When does the tail 1/r⁸ − 1/r¹⁰ outside a hard core first bind in the s wave? Pointwise and averaged bounds

Take H = −∇² − g v(r) (ħ = 1, mass ½) in the continuum in three dimensions, with v(r) = 1/r⁸ − 1/r¹⁰ outside a hard core at r = 1, where the wavefunction vanishes. Bound states with ℓ = 0 appear at g = g₁, g₂, …. Write the radial function at zero energy as f/r, and bound g₁ by iterating from f₀ = 1. Compare the start 1 − 1/r⁴, and the case of ℓ = 1.

Bounds are rounded outwards (lower ones down, upper ones up), and Temple's parameter ρ is rounded down. Errors and gaps come from the printed numbers.

Let h = Gf be the bounded solution of −h″ = v f with h(1) = 0. G has a positive kernel and eigenvalues 1/gⱼ, so g₁ lies between the extremes of f/Gf for any positive f (Collatz–Wielandt). Put fₙ₊₁ = Gfₙ.

v f₀ = 1/r⁸ − 1/r¹⁰
f₁ = 5/504 − 1/(42r⁶) + 1/(72r⁸)
f₀/f₁ has its minimum 1/(5/504) = 504/5 = 100.8 at r = ∞, and diverges at r = 1. Indeed f₀ − (504/5)f₁ = z⁶(12 − 7z²)/5 ≥ 0, with z = 1/r.
v f₁ = 5/(504r⁸) − 5/(504r¹⁰) − 1/(42r¹⁴) + 19/(504r¹⁶) − 1/(72r¹⁸)
f₂ = 41681/561375360 − 5/(21168r⁶) + 5/(36288r⁸) + 1/(6552r¹²) − 19/(105840r¹⁴) + 1/(19584r¹⁶)
f₁/f₂ has its minimum (5/504)/(41681/561375360) = 5569200/41681 ≈ 133.61 at r = ∞, and has its maximum, from the slopes, (2/63)/(788/4385745) = 69615/394 ≈ 176.69 at r = 1. Then f₃ and f₄ are found in the same way, but not written out.

G is symmetric, so aᵢ₊ⱼ = ∫₁^∞ v fᵢ fⱼ dr depends only on i + j, and each aₖ/aₖ₊₁ is a Rayleigh quotient above g₁.
a₀ = 1/7 − 1/9 = 2/63 ≈ 0.03174603
a₁ = 5/3528 − 5/4536 − 1/546 + 19/7560 − 1/1224 = 788/4385745 ≈ 0.0001796730, a₀/a₁ = 69615/394 ≈ 176.6878
a₂ ≈ 1.2144443×10⁻⁶, a₁/a₂ = 27118035/183296 ≈ 147.9467
a₃ ≈ 8.3822722×10⁻⁹, a₂/a₃ ≈ 144.8825
a₄ ≈ 5.8050881×10⁻¹¹, a₃/a₄ ≈ 144.3953

Temple's inequality needs a number ρ ≤ g₂. Here Tr G = ∫₁^∞ r v (1 − 1/r) dr = 5/504 ≈ 0.0099206, so g₁ ≤ a₁/a₂ ≤ 148 gives g₂ ≥ 1/(5/504 − 1/148) ≥ 316. With ρ = 316, g₁ ≥ (ρaₖ₊₁ − aₖ)/(ρaₖ₊₂ − aₖ₊₁) if the numerator is positive, and k = 0 gives about 0.0250306/0.000204091. The row for fₙ gives the extremes of fₙ₋₁/fₙ, and then Temple's lower and Rayleigh's upper bound from the unrounded moments up to a₂ₙ, each pair with its relative gap.

iterate | least ratio | greatest | gap/g₁ | Temple | Rayleigh | gap/g₁
f₁ | 100 | none | open | 122 | 148.0 | 18%
f₂ | 133 | 177 | 30% | 143.98 | 144.40 | 0.29%
f₃ | 142.0 | 148.0 | 4.2% | 144.2813 | 144.2944 | 0.0091%
f₄ | 143.83 | 144.89 | 0.73% | 144.29059 | 144.29104 | 0.00031%

A validated node count gives 144.290913 < g₁ < 144.290914, and g₂ ≈ 781.8. Measured from the middle of that interval, the last step divided the least ratio's error by 5.0 and Rayleigh's by 28. Knowing g₂ ≥ 781 would raise Temple's bound at f₂ to 144.2847, and cut its error from 0.22% to 0.0043%.

Starting instead from f₀ = 1 − 1/r⁴:
v f₀ = 1/r⁸ − 1/r¹⁰ − 1/r¹² + 1/r¹⁴
f₁ = 2609/360360 − 1/(42r⁶) + 1/(72r⁸) + 1/(110r¹⁰) − 1/(156r¹²)
f₀/f₁ has an interior minimum just above 135.2 at r ≈ 1.9, and has its maximum, from the slopes, 4/(160/9009) = 9009/40 = 225.225 at r = 1. Then f₂ is found in the same way, but not written out.
a₀ = 1/7 − 1/9 − 2/11 + 2/13 + 1/15 − 1/17 = 8896/765765 ≈ 0.01161714
a₁ ≈ 0.00007993521, a₀/a₁ = 144008865/990896 ≈ 145.3320
a₂ ≈ 5.533556×10⁻⁷, a₁/a₂ ≈ 144.4554
So a₁/a₂ gives g₁ ≤ 144.46, an error of 0.12% instead of 2.6%, and f₁/f₂ lies between 141.9 and 149.6, a gap of 5.3% instead of 30%.

For ℓ = 1, the radial function is f/r², −h″ + 2h′/r = v f with h(1) = 0, and aᵢ₊ⱼ = ∫₁^∞ v fᵢ fⱼ dr/r². From f₀ = 1:
v f₀ = 1/r⁸ − 1/r¹⁰
f₁ = 17/2376 − 1/(54r⁶) + 1/(88r⁸)
f₀/f₁ has its minimum 1/(17/2376) = 2376/17 ≈ 139.76 at r = ∞, and diverges at r = 1. Indeed f₀ − (2376/17)f₁ = z⁶(44 − 27z²)/17 ≥ 0, with z = 1/r. Then f₂ is found in the same way, but not written out.
a₀ = 1/9 − 1/11 = 2/99 ≈ 0.02020202
a₁ = 17/21384 − 17/26136 − 1/810 + 71/40392 − 1/1672 = 3308/47485845 ≈ 0.00006966286, a₀/a₁ = 479655/1654 ≈ 289.9970
a₂ ≈ 3.0139292×10⁻⁷, a₁/a₂ = 39544659/171088 ≈ 231.1364
a₃ ≈ 1.3477799×10⁻⁹, a₂/a₃ ≈ 223.6218
a₄ ≈ 6.0669515×10⁻¹², a₃/a₄ ≈ 222.1511
Tr G = 17/2376 ≈ 0.0071549 and g₁ ≤ a₁/a₂ ≤ 231.2 allow ρ = 353. Temple's quotient at f₂ is about (1.74373×10⁻⁷)/(7.93854×10⁻¹⁰), so the moments give 219.6 ≤ g₁ ≤ 222.16, while f₁/f₂ lies between 196 and 290. These gaps are 1.2% and 42% of the node count's g₁ ≈ 221.7.